Certified correlations of the spin-½ XX AB₂ chain with a field along x

Each cell n ∈ ℤ has spins aₙ, bₙ and cₙ of length ½ (ħ = 1), and

H = Σₙ [aˣₙbˣₙ + aʸₙbʸₙ + aˣₙcˣₙ + aʸₙcʸₙ + bˣₙaˣₙ₊₁ + bʸₙaʸₙ₊₁ + cˣₙaˣₙ₊₁ + cʸₙaʸₙ₊₁ − 0.5 (aˣₙ + bˣₙ + cˣₙ)].

Bound the mean of O = aˣₙbˣₙ, averaged over n, in every ground state, and then other correlations.

Bounds are rounded outwards (lower ones down, upper ones up). Widths come from the printed bounds.

The spectrum of O runs from −0.25 to 0.25. A matrix-product state of bond dimension χ = 32 has energy at most U = −1.3922 per cell. A ground state of H is a trial state for H + tΣₙO, so if that operator's energy is at least L(t), then t⟨O⟩ ≥ L(t) − U.

For t = −1, that operator is the sum of the translates of

K = aˣ₂bˣ₂ + aʸ₂bʸ₂ + aˣ₂cˣ₂ + aʸ₂cʸ₂ + bˣ₁aˣ₂ + bʸ₁aʸ₂ + cˣ₁aˣ₂ + cʸ₁aʸ₂ − 0.5 aˣ₂ − 0.35 bˣ₁ − 0.15 bˣ₂ − 0.25 cˣ₁ − 0.25 cˣ₂ − aˣ₂bˣ₂.

The lowest of the 32 levels of K is −1.3085. So ⟨O⟩ ≤ (−1.309 + 1.3922)/(−1) ≤ −0.083.

Averaged over translations, any state's density matrix on the consecutive sites a₁, b₁, c₁, a₂, b₂, c₂, a₃ (written a₁…a₃) has equal marginals on its first and last four spins. Minimizing the energy over all such matrices, at round values of t picked with hindsight from the optimization below, gives:

t | L(t) | ⟨O⟩
−1 | −1.250 | ≤ −0.142
−0.5 | −1.315 | ≤ −0.154
−0.2 | −1.3660 | ≤ −0.131
0.5 | −1.506 | ≥ −0.228
1 | −1.616 | ≥ −0.224
2 | −1.847 | ≥ −0.228

With t optimized for each side, and shown rounded, the interval closes as follows. Each row rests on separate certificates, which are not printed. Widths are fractions of the operator's spectral range.

best cluster tried of each length, by L(0) | L(0) | best t (lower, upper) | ⟨O⟩ | width | time
a₁…a₂ | −1.510 | 18, −1.53 | −0.25 to −0.067 | 37% | 0.02 s
b₁…c₂ | −1.464 | 4.3, −1.316 | −0.240 to −0.092 | 30% | 0.03 s
a₁…c₂ | −1.416 | 1.6, −0.729 | −0.230 to −0.131 | 20% | 0.07 s
a₁…a₃ | −1.404 | 0.94, −0.53 | −0.224 to −0.155 | 14% | 0.5 s

Without any U, a₁…a₃ allows −0.25 to 0.25; with U = −1.24999 (χ = 1), −0.25 to −0.019; with U = −1.364 (χ = 2), −0.241 to −0.115.

The same method bounds other means. The last two columns, from the density matrix that gives L(0) and from the trial state, are uncertified.

operator | spectral range | proved on a₁…a₃ | width | at L(0) | trial state
aˣₙbˣₙ + aʸₙbʸₙ | 1 | −0.329 to −0.250 | 7.9% | −0.291 | −0.287
aˣₙ | 1 | −0.442 to −0.299 | 14% | −0.383 | −0.407
bˣₙ | 1 | 0.364 to 0.474 | 11% | 0.431 | 0.449
aˣₙbˣₙ | 0.5 | −0.224 to −0.155 | 14% | −0.194 | −0.205
aᶻₙbᶻₙ | 0.5 | −0.093 to −0.025 | 14% | −0.059 | −0.058
aʸₙbʸₙ | 0.5 | −0.139 to −0.053 | 17% | −0.097 | −0.082
bˣₙcˣₙ | 0.5 | 0.157 to 0.223 | 13% | 0.195 | 0.207
bᶻₙcᶻₙ | 0.5 | −0.037 to 0.024 | 12% | −0.007 | −0.005
bʸₙcʸₙ | 0.5 | 0.021 to 0.105 | 17% | 0.062 | 0.048

The sign of ⟨bᶻₙcᶻₙ⟩ stays open.